Ground-state bootstrap of three coupled Kerr oscillators

Bosonic modes a, b and c have, with no cut-off on the number of quanta,
  H = a†²a² + b†²b² + c†²c² + 0.25(a†b + b†a) + 0.25(a†c + c†a).
Bound its lowest eigenvalue E₀ on both sides.

Bounds, including derived ones, are rounded outwards (lower ones down, upper ones up). Widths and growth factors come from the printed numbers.

H conserves a†a + b†b + c†c. Means are taken in a ground state, averaged over all phase rotations that fix H, (b, c) → (c, b) and complex conjugation, so they are real. The equations of motion are
  [a, H] = 2a†a² + 0.25b + 0.25c
  [b, H] = 2b†b² + 0.25a
  [c, H] = 2c†c² + 0.25a
Stationarity, ⟨[O, H]⟩ = 0, gives
  O = a†b: −2⟨a†b†a²⟩ + 2⟨b†²ab⟩ + 0.25⟨a†a⟩ − 0.25⟨b†b⟩ − 0.25⟨c†b⟩ = 0
  O = c†a: 2⟨a†c†a²⟩ − 2⟨c†²ac⟩ − 0.25⟨a†a⟩ + 0.25⟨c†b⟩ + 0.25⟨c†c⟩ = 0
No operator lowers the ground energy, so ⟨O†[H, O]⟩ ≥ 0:
  O = a: −2⟨a†²a²⟩ − 0.25⟨b†a⟩ − 0.25⟨c†a⟩ ≥ 0
  O = a†: 2⟨a†²a²⟩ + 4⟨a†a⟩ + 0.25⟨b†a⟩ + 0.25⟨c†a⟩ ≥ 0
  O = b: −2⟨b†²b²⟩ − 0.25⟨b†a⟩ ≥ 0
  O = b†: 2⟨b†²b²⟩ + 0.25⟨b†a⟩ + 4⟨b†b⟩ ≥ 0
  O = a†a: −0.25⟨b†a⟩ − 0.25⟨c†a⟩ ≥ 0
  O = a†b: 2⟨a†²b†a²b⟩ − 2⟨a†b†²ab²⟩ − 0.25⟨a†b†a²⟩ + 4⟨a†b†ab⟩ + 0.25⟨b†²ab⟩ + 0.25⟨b†c†ab⟩ − 2⟨b†²b²⟩ − 0.25⟨b†a⟩ ≥ 0

For a short certificate, H equals −0.7 + 0.782(b†²)(b²) + 0.782(c†²)(c²) + v†Gv, where the positive pivots of G's Gaussian elimination show that it is a sum of squares:
  v = (c†c, b†b, c†a, b†a, a†c, a†b, a†a, 1), G = [0.218, 0, 0.0593, −0.0215, −0.0593, 0.0215, −0.0614, −0.1383; 0, 0.218, −0.0215, 0.0593, 0.0215, −0.0593, −0.0614, −0.1383; 0.0593, −0.0215, 0.0642, 0, 0, 0, −0.118, 0.0854; −0.0215, 0.0593, 0, 0.0642, 0, 0, −0.118, 0.0854; −0.0593, 0.0215, 0, 0, 0.0586, 0, 0.118, −0.0127; 0.0215, −0.0593, 0, 0, 0, 0.0586, 0.118, −0.0127; −0.0614, −0.0614, −0.118, −0.118, 0.118, 0.118, 1, −0.5642; −0.1383, −0.1383, 0.0854, 0.0854, −0.0127, −0.0127, −0.5642, 0.7], pivots ≈ 0.22, 0.22, 0.046, 0.043, 0.027, 0.0047, 0.0083, 0.011
    v†Gv = a†²a² + 0.218b†²b² + 0.218c†²c² + 0.25(a†b + b†a) + 0.25(a†c + c†a) + 0.7
So E₀ ≥ −0.7.

By themselves, squares O†O with O above degree 2 add nothing, since their leading terms can't cancel. They count in the rows that impose both ⟨O†O⟩ ≥ 0 and ⟨O†[H, O]⟩ ≥ 0. The table has the least and greatest ⟨H⟩ that the constraints allow, for all O up to a degree, from exactly checked semidefinite duals. The width between them is relative to 0.351, the best upper bound's gain over the best coherent state, whose energy is about −0.088.

constraints | free moments | lower | upper | width | seconds
squares only | 17 | −0.509 | none | — | 0.1
both, degree 2 | 32 | −0.509 | −0.019 | 1.4 | 0.3
both, degree 3 | 76 | −0.438701873 | −0.306 | 0.38 | 1
both, degree 4 | 147 | −0.438701873 | −0.438701872 | 2.8×10⁻⁹ | 15

A trial state with 18 oscillator states a mode gives E₀ ≤ −0.438701872. With constraints left out at degree 3, and a looser tolerance that alone can cost up to 4×10⁻⁹, each bound's distance from the opposite end of the best interval, [−0.438701873, −0.438701872], grows by the factor in brackets:

restriction | lower | upper
O above degree 2 only annihilates | −0.490 (×5.1×10⁷) | −0.026 (×3.1)
O above degree 2 has at most one creation operator | −0.438701875 (×3.0) | −0.027 (×3.1)
no O above degree 2 mixes modes | −0.495 (×5.6×10⁷) | −0.094 (×2.6)
⟨O†[H, O]⟩ ≥ 0 only to degree 2, stationarity kept | −0.438701874 (×2.0) | −0.027 (×3.1)
⟨O†O⟩ only to degree 2 | −0.504 (×6.5×10⁷) | −0.261 (×1.3)

With ⟨H⟩ at most the trial state's energy, the constraints bound other means, beside uncertified values.

mean of | certified at degree 3 | an optimum with squares only
a†a | [0.63301, 0.63302] | 0.68
b†b | [0.68348, 0.68350] | 0.69
a†²a² | [0.04909, 0.04910] | 0.027
a†b + b†a | [−1.02469, −1.02467] | −1.09
a†b†ab | [0.29196, 0.29197] | 0.39

The best coherent state, rounded to a = 0.5, b = −0.4 and c = −0.4, gives E₀ ≤ −0.086. On the Fock states |0, 0, 2⟩, |0, 1, 1⟩, |1, 0, 1⟩, |1, 1, 0⟩, |2, 0, 0⟩,
  H = [2, 0, 0.25√2, 0, 0; 0, 0, 0.25, 0.25, 0; 0.25√2, 0.25, 0, 0, 0.25√2; 0, 0.25, 0, 0, 0.25√2; 0, 0, 0.25√2, 0.25√2, 2],
and the vector (0.13, 1, −0.9, −0.79, 0.25) gives E₀ ≤ −0.424. The ratio ⟨a†²a²⟩/⟨a†a⟩² is in [0.1225, 0.1226], so the number distribution is narrower than Poisson's. The covariance of a†a and b†b is negative, in [−0.14071, −0.14067].